Exactly solvable pieces for the mixed-spin (2, 1) Heisenberg model on the stacked triakis triangular lattice, J = (1, 1/2, 1, 1/3)

Spins 2 (A sites) and 1 (B sites) sit on the infinite stacked triakis triangular lattice (identical layers directly above each other). Its 3D cell has three sites (A, B1, B2), and A(1,0,0) is A shifted by (1,0,0) cells. Each cell's twelve bonds form four symmetry classes:
class 1, J₁ = 1: A–A(1,0,0), A–A(0,1,0), A–A(1,−1,0) (in a layer, making sheets)
class 2, J₂ = 1/2: A–B1, A–B1(1,0,0), A–B1(0,1,0), A–B2, A–B2(−1,0,0), A–B2(0,−1,0) (in a layer, making sheets)
class 3, J₃ = 1: A–A(0,0,1) (between layers, making chains)
class 4, J₄ = 1/3: B1–B1(0,0,1), B2–B2(0,0,1) (between layers, making chains)
H = Σ J Sᵢ·Sⱼ counts each bond once, with ħ = 1. Bound the ground-state energy per site, e.

Decimal bounds are rounded outwards (lower ones down, upper ones up). Gaps and percentages come from the printed numbers.

Let cₖ be the mean of ⟨S·S⟩ over class k. The classes have 1, 2, 1/3 and 2/3 bonds per site, so e = c₁ + c₂ + (1/3)c₃ + (2/9)c₄. An operator inequality on a small piece, averaged over its symmetry copies, constrains c₁, c₂, c₃ and c₄ in any state. Minimizing e under such constraints gives a lower bound. A piece's sites are numbered as listed, and a sum of spins shares its letter with its quantum number.

Single bonds allow −6 ≤ c₁, c₃ ≤ 4 for spins 2 and 2, −3 ≤ c₂ ≤ 2 for spins 1 and 2 and −2 ≤ c₄ ≤ 1 for spins 1 and 1, so e ≥ −103/9, with the optimum c = (−6, −3, −6, −2).

Stars.
(a) On the five-arm star {B1, B1(0,0,1), B1(0,0,−1), A, A(−1,0,0), A(0,−1,0)}, K = S₂+…+S₆ and T = S₁+K give S₁·K = (1/2)T(T+1) − (1/2)K(K+1) − 1, with minimum −9 at (K, T) = (8, 7) (next −8 at (7, 6), then −7 at (6, 5)). Its bonds 1–4, 1–5, 1–6 (class 2) and 1–2, 1–3 (class 4) give 3c₂ + 2c₄ ≥ −9, which the last optimum's −13 violates.
(b) On the eight-arm star {A, A(1,0,0), A(−1,0,0), A(0,1,0), A(0,−1,0), A(0,0,1), A(0,0,−1), A(1,−1,0), A(−1,1,0)}, K = S₂+…+S₉ and T = S₁+K give S₁·K = (1/2)T(T+1) − (1/2)K(K+1) − 3, with minimum −34 at (K, T) = (16, 14) (next −32 at (15, 13), then −30 at (14, 12)). Its bonds 1–2, 1–3, 1–4, 1–5, 1–8, 1–9 (class 1) and 1–6, 1–7 (class 3) give 6c₁ + 2c₃ ≥ −34, which the last optimum's −48 violates.
(c) On the 14-arm star {A, B1, B2, B1(1,0,0), B1(0,1,0), B2(−1,0,0), B2(0,−1,0), A(1,0,0), A(−1,0,0), A(0,1,0), A(0,−1,0), A(0,0,1), A(0,0,−1), A(1,−1,0), A(−1,1,0)}, K = S₂+…+S₁₅ and T = S₁+K give S₁·K = (1/2)T(T+1) − (1/2)K(K+1) − 3, with minimum −46 at (K, T) = (22, 20) (next −44 at (21, 19), then −42 at (20, 18)). Its six class-1, six class-2 and two class-3 bonds give 6c₁ + 6c₂ + 2c₃ ≥ −46, which the last optimum's −66 violates.
By (a), (b) and (c), e = (1/9)(3c₂ + 2c₄) + (1/18)(6c₁ + 2c₃) + (1/9)(6c₁ + 6c₂ + 2c₃) ≥ −1 − 17/9 − 46/9 = −8, now at c = (−13/3, −2, −4, −3/2).

Simplices.
(d) On the tetrahedron {B1, A, A(−1,0,0), A(0,−1,0)}, T = S₁+S₂+S₃+S₄ gives S₁·S₂ + S₁·S₃ + S₁·S₄ + S₂·S₃ + S₂·S₄ + S₃·S₄ = (1/2)T(T+1) − 10, with minimum −10 at T = 0 (next −9 at 1, then −7 at 2). Its bonds 2–3, 2–4, 3–4 (class 1) and 1–2, 1–3, 1–4 (class 2) give 3c₁ + 3c₂ ≥ −10, which the last optimum's −19 violates.
The new optimum also rests on pieces of an earlier kind.
(e) On the two-arm star {A, A(0,0,1), A(0,0,−1)}, K = S₂+S₃ and T = S₁+K give S₁·K = (1/2)T(T+1) − (1/2)K(K+1) − 3, with minimum −10 at (K, T) = (4, 2) (next −8 at (3, 1), then −7 at (4, 3)). Its two bonds of class 3 give 2c₃ ≥ −10, which the last optimum's −8 satisfies.
(f) On the two-arm star {B1, B1(0,0,1), B1(0,0,−1)}, K = S₂+S₃ and T = S₁+K give S₁·K = (1/2)T(T+1) − (1/2)K(K+1) − 1, with minimum −3 at (K, T) = (2, 1) (next −2 at (1, 0), then −1 at (1, 1) and (2, 2)). Its two bonds of class 4 give 2c₄ ≥ −3, which the last optimum's −3 just meets.
By (e), (f) and (d), e = (1/6)(2c₃) + (1/9)(2c₄) + (1/3)(3c₁ + 3c₂) ≥ −5/3 − 1/3 − 10/3 = −16/3, now at c = (−3, −1/3, −5, −3/2).

Complete multipartite pieces gain nothing, as c = (−3, −1/3, −5, −3/2) still satisfies all 7 inequalities kept for these pieces, which aren't listed here.

Pieces with weighted inner bonds.
(g) On the tetrahedron {B1, A, A(−1,0,0), A(0,−1,0)}, K = S₂+S₃+S₄ and T = S₁+K give 2S₁·K + S₂·S₃ + S₂·S₄ + S₃·S₄ = T(T+1) − (1/2)K(K+1) − 11, with minimum −12 at (K, T) = (1, 0) and (2, 1) (next −11 at (3, 2), then −10 at (1, 1)). Its bonds 2–3, 2–4, 3–4 (class 1) and 1–2, 1–3, 1–4 (class 2), counted with their weights, give 3c₁ + 6c₂ ≥ −12, which the last optimum's −11 satisfies.
(h) On the 5-site piece {B1, B1(0,0,1), A, A(−1,0,0), A(0,−1,0)}, K = S₃+S₄+S₅, L = S₂+K and T = S₁+L give 2S₁·L + S₃·S₄ + S₃·S₅ + S₄·S₅ = T(T+1) − L(L+1) + (1/2)K(K+1) − 11, with minimum −14 at (K, L, T) = (1, 2, 1) and (2, 3, 2) (next −13 at (0, 1, 0) and (3, 4, 3)). Its bonds 3–4, 3–5, 4–5 (class 1), 1–3, 1–4, 1–5 (class 2) and 1–2 (class 4), counted with their weights, give 3c₁ + 6c₂ + 2c₄ ≥ −14, which the last optimum's −14 just meets.
(i) On the 9-site piece {A, A(0,0,1), A(0,0,−1), A(1,0,0), A(0,1,0), A(−1,0,0), A(−1,1,0), A(0,−1,0), A(1,−1,0)}, K = S₄+S₅, L = S₆+S₇, M = S₈+S₉, N = S₂+S₃+K+L+M and T = S₁+N give 3S₁·N + 2S₈·S₉ + 2S₆·S₇ + 2S₄·S₅ = (3/2)T(T+1) − (3/2)N(N+1) + M(M+1) + L(L+1) + K(K+1) − 45, with minimum −84 at (K, L, M, N, T) = (2, 2, 2, 10, 8), (2, 2, 3, 11, 9), (2, 3, 3, 12, 10) and (3, 3, 3, 13, 11) (next −82), up to swapping like groups of sites. Its nine class-1 and two class-3 bonds, counted with their weights, give 24c₁ + 6c₃ ≥ −84, which the last optimum's −102 violates.
By (e), (g), (h) and (i), e = (5/48)(2c₃) + (1/18)(3c₁ + 6c₂) + (1/9)(3c₁ + 6c₂ + 2c₄) + (1/48)(24c₁ + 6c₃) ≥ −25/24 − 2/3 − 14/9 − 7/4 = −361/72, now at c = (−9/4, −7/8, −5, −1).

Trial states give upper bounds.
Point the spins in a plane, with A at 0°, B1 at 45°, B2 at 315°, and turn them by 120°, 210° and 180° per cell along the three axes. Then c₁ = (4/3)cos 90° + (4/3)cos 120° + (4/3)cos 150°, c₂ = (2/3)cos 45° + (2/3)cos 105° + (2/3)cos 165°, c₃ = 4cos 180° and c₄ = cos 180°, so e ≤ −3.7220.
Put B1 and B2 down and A up, reversing with each step along the second or third axis. Then 2 of 3, 4 of 6, 1 of 1 and 2 of 2 bonds are antiparallel, so c = (−4/3, −2/3, −4, −1) and e ≤ −32/9 < −3.5555.
On each antiparallel bond, with i up and j down, now apply exp(−2iθ SˣᵢSʸⱼ), and write s = sin θ, u = cos θ. These gates commute, and a partner of spin S shortens a site's mean spin by u^(2S). Summing 2S over a site's partners gives m = 32 (A) and 12 (B1, B2). With g = uᵐ⁻¹, a gated bond's ⟨S·S⟩ is multiplied by gᵢgⱼ + s(gᵢ + gⱼ), and any other's by u^(2S) for each partner that its ends don't share:
  c₁ = (4/3)u⁴⁰ − (8/3)u⁶² − (16/3)su³¹
  c₂ = (2/3)u²⁸ − (4/3)u⁴² − (4/3)su¹¹ − (4/3)su³¹
  c₃ = −4u⁶² − 8su³¹
  c₄ = −u²² − 2su¹¹
At s = 0.05, c ≈ (−1.4559, −0.7512, −4.0861, −1.0715) and e ≤ −3.8072.

Each row keeps the pieces above it, except in the last column. Gaps run from the exact fractions above to the −3.8072 of the gated state, relative to its magnitude.
pieces added | inequalities kept for these pieces (the strongest for each left side) | e ≥ | gap | e ≥ from these and single bonds
single bonds | 8 | −11.4445 | 201% | −11.4445
stars | 22 | −8.0000 | 110% | −8.0000
simplices | 3 | −5.3334 | 40% | −5.7778
complete multipartite pieces | 7 | −5.3334 | 40% | −9.2223
pieces with weighted inner bonds | 187 | −5.0139 | 32% | −5.2223
The last column also rests on:
  2c₂ + c₃ + c₄ ≥ −12, from equal weights on the square {B1, A(0,0,1), B1(0,0,1), A} (opposite corners first)
  2c₁ + 2c₃ ≥ −20, from equal weights on the square {A, A(1,0,1), A(1,0,0), A(0,0,1)} (opposite corners first)
  4c₁ + 4c₂ ≥ −28, from equal weights on the complete bipartite graph of 2 + 4 sites {A, A(1,0,0), B2, B1(1,0,0), A(0,1,0), A(1,−1,0)}
  for simplices, e = (1/3)c₃ + (2/9)c₄ + (1/3)(3c₁ + 3c₂) ≥ −2 − 4/9 − 10/3 = −52/9
  for complete multipartite pieces, e = (1/9)c₄ + (1/9)(2c₂ + c₃ + c₄) + (1/9)(2c₁ + 2c₃) + (7/36)(4c₁ + 4c₂) ≥ −2/9 − 4/3 − 20/9 − 49/9 = −83/9
  for pieces with weighted inner bonds, e = (5/24)c₃ + (1/18)(3c₁ + 6c₂) + (1/9)(3c₁ + 6c₂ + 2c₄) + (1/48)(24c₁ + 6c₃) ≥ −5/4 − 2/3 − 14/9 − 7/4 = −47/9
Of the inequalities kept in all rows together, 207 aren't printed above, as no bound in the table needs them.

So −5.0139 ≤ e ≤ −3.8072. The gated state leaves slack 1.8278 in (e), 3.1251 in (g), 2.9821 in (h) and 24.5418 in (i). Multiplied by 5/48, 1/18, 1/9 and 1/48, that is 16%, 14%, 27% and 42% of the gap of 1.2067 (99% in all, owing to rounding). With e ≤ −3.8072, single bonds and the lettered inequalities force −3.395 ≤ c₁ ≤ 0.164; −2.082 ≤ c₂ ≤ 0.443; −5.000 ≤ c₃ ≤ −0.421; c₄ ≥ −1.500.

Varying J₂ alone also uses:
  3c₁ + 9c₂ ≥ −15, from weights 3 (1–2, 1–3, 1–4) and 1 (2–3, 2–4, 3–4) on the tetrahedron {B1, A, A(−1,0,0), A(0,−1,0)}
  3c₁ + 12c₂ ≥ −19, from weights 4 (1–2, 1–3, 1–4) and 1 (2–3, 2–4, 3–4) on the tetrahedron {B1, A, A(−1,0,0), A(0,−1,0)}
  3c₁ + 9c₂ + 3c₄ ≥ −18, from weights 3 (1–2, 1–3, 1–4, 1–5) and 1 (3–4, 3–5, 4–5) on the 5-site piece {B1, B1(0,0,1), A, A(−1,0,0), A(0,−1,0)}
  3c₁ + 12c₂ + 4c₄ ≥ −23, from weights 4 (1–2, 1–3, 1–4, 1–5) and 1 (3–4, 3–5, 4–5) on the 5-site piece {B1, B1(0,0,1), A, A(−1,0,0), A(0,−1,0)}
  3c₁ + 6c₂ + 4c₄ ≥ −16, from weights 2 (1–2, 1–3, 1–4, 1–5, 1–6) and 1 (4–5, 4–6, 5–6) on the 6-site piece {B1, B1(0,0,1), B1(0,0,−1), A, A(−1,0,0), A(0,−1,0)}
The bound is then a broken line:
J₂ | optimal c | e ≥
0 to 1/6 | (−9/4, −13/24, −5, −3/2) | −17/4 − (13/12)J₂
1/6 to 1 | (−9/4, −7/8, −5, −1) | −149/36 − (7/4)J₂
1 to 3/2 | (−2, −1, −5, −1) | −35/9 − 2J₂
3/2 to 2 | (−1, −4/3, −5, −1) | −26/9 − (8/3)J₂